Building the Kantorovich potential of three electrons on 8 sites of a face-centred cubic lattice

A finite lattice model has three electrons, at most one per site. With coordinates in units of 1/√2, the sites are A (1,1,0), B (1,0,1), C (0,0,2), D (1,1,2), E (2,1,3), F (1,2,3), G (2,0,4), H (2,2,4). The softened Coulomb pair energy 200/√(r² + 2) is rounded to w = 115, 100, 89, 82, 76, 71, 67, 60 at squared distances r² = 1, 2, 3, 4, 5, 6, 7, 9. The mean occupations are ρ = A 0.45, B 0.9, C 0.4, D 0.4, E 0.25, F 0.25, G 0.2, H 0.15. A plan is a mixture of configurations (lists of occupied sites) with these means, and V is the least mean repulsion of any plan. No quantum state with these occupations has less.

The pair energies are
    B   C   D   E   F   G   H
A 115  89 100  76  76  60  60
B     115 115  89  82  76  67
C         115  89  89  82  71
D             115 115  89  89
E                 115 115 115
F                      89 115
G                         100

Given any potential u on the sites, call a configuration's repulsion minus its sum of u its net energy. If c is the lowest of the 56 net energies, averaging gives V ≥ c + Σ u_i ρ_i. Start from the potential of ρ less the one unit of charge nearest the site (its own first), rounded: u = A 175, B 200, C 192, D 214, E 179, F 167, G 150, H 138. The lowest is ACE, with c = 254 − 175 − 192 − 179 = −292, so V ≥ −292 + 558.35 = 266.35.

If every lowest configuration has at most k electrons in a set S, but ρ(S) > k, raising u on S by δ gains δ(ρ(S) − k), until a fuller configuration ties. Each step scans many sets for an S with a large gain. It lists the configurations that are lowest, then one that ties with them soonest and its present net energy.
1. S = BF has ρ = 1.15 but gets none from ACE. BDG has 1 there, at 280 − 200 − 214 − 150 = −284, so δ = 8. Now u = (175, 208, 192, 214, 179, 175, 150, 138), c = −292, V ≥ 275.55.
2. S = AB has ρ = 1.35 but gets 1 from ACE, BDG. ABF has 2 there, at 273 − 175 − 208 − 175 = −285, so δ = 7. Now u = (182, 215, 192, 214, 179, 175, 150, 138), c = −299, V ≥ 278.
3. S = ABCD has ρ = 2.15 but gets 2 from ABF, ACE, BDG. ACD has 3 there, at 304 − 182 − 192 − 214 = −284, so δ = 15. Now u = (197, 230, 207, 229, 179, 175, 150, 138), c = −329, V ≥ 280.25.
4. S = BCH has ρ = 1.45 but gets 1 from ABF, ACD, ACE, BDG. BCF has 2 there, at 286 − 230 − 207 − 175 = −326, so δ = 3. Now u = (197, 233, 210, 229, 179, 175, 150, 141), c = −332, V ≥ 281.6.
5. S = BE has ρ = 1.15 but gets at most 1 from ABF, ACD, ACE, BCF, BDG, BDH. ABE has 2 there, at 280 − 197 − 233 − 179 = −329, so δ = 3. Now u = (197, 236, 210, 229, 182, 175, 150, 141), c = −335, V ≥ 282.05.
6. S = ABCD has ρ = 2.15 but gets 2 from ABE, ABF, ACE, BCE, BCF, BDG, BDH. ABD has 3 there, at 330 − 197 − 236 − 229 = −332, so δ = 3. Now u = (200, 239, 213, 232, 182, 175, 150, 141), c = −341, V ≥ 282.5.
7. S = ABCGH has ρ = 2.1 but gets 2 from ABD, ABE, ABF, ACD, ACE, BCE, BCF, BDG, BDH. BCH has 3 there, at 253 − 239 − 213 − 141 = −340, so δ = 1. Now u = (201, 240, 214, 232, 182, 175, 151, 142), c = −343, V ≥ 282.6.

The lowest configurations can now be mixed into ρ, and such a plan attains the bound:
probability | configuration | repulsion | sum of u
0.2 | ABF | 115 + 76 + 82 = 273 | 616
0.2 | BDG | 115 + 76 + 89 = 280 | 623
0.15 | ABD | 115 + 100 + 115 = 330 | 673
0.15 | BCE | 115 + 89 + 89 = 293 | 636
0.1 | ACE | 89 + 76 + 89 = 254 | 597
0.1 | BCH | 115 + 67 + 71 = 253 | 596
0.05 | BCF | 115 + 82 + 89 = 286 | 629
0.05 | BDH | 115 + 67 + 89 = 271 | 614
Hence V = 0.2·273 + 0.2·280 + 0.15·330 + 0.15·293 + 0.1·254 + 0.1·253 + 0.05·286 + 0.05·271 = 282.6, which is 80.04 below the mean field, Σ_{i<j} w_ij ρ_i ρ_j ≈ 362.64. Relative to that 80.04, the gap was 20% initially, 5.7% after step 2, 1.2% after step 4 and 0.12% after step 6.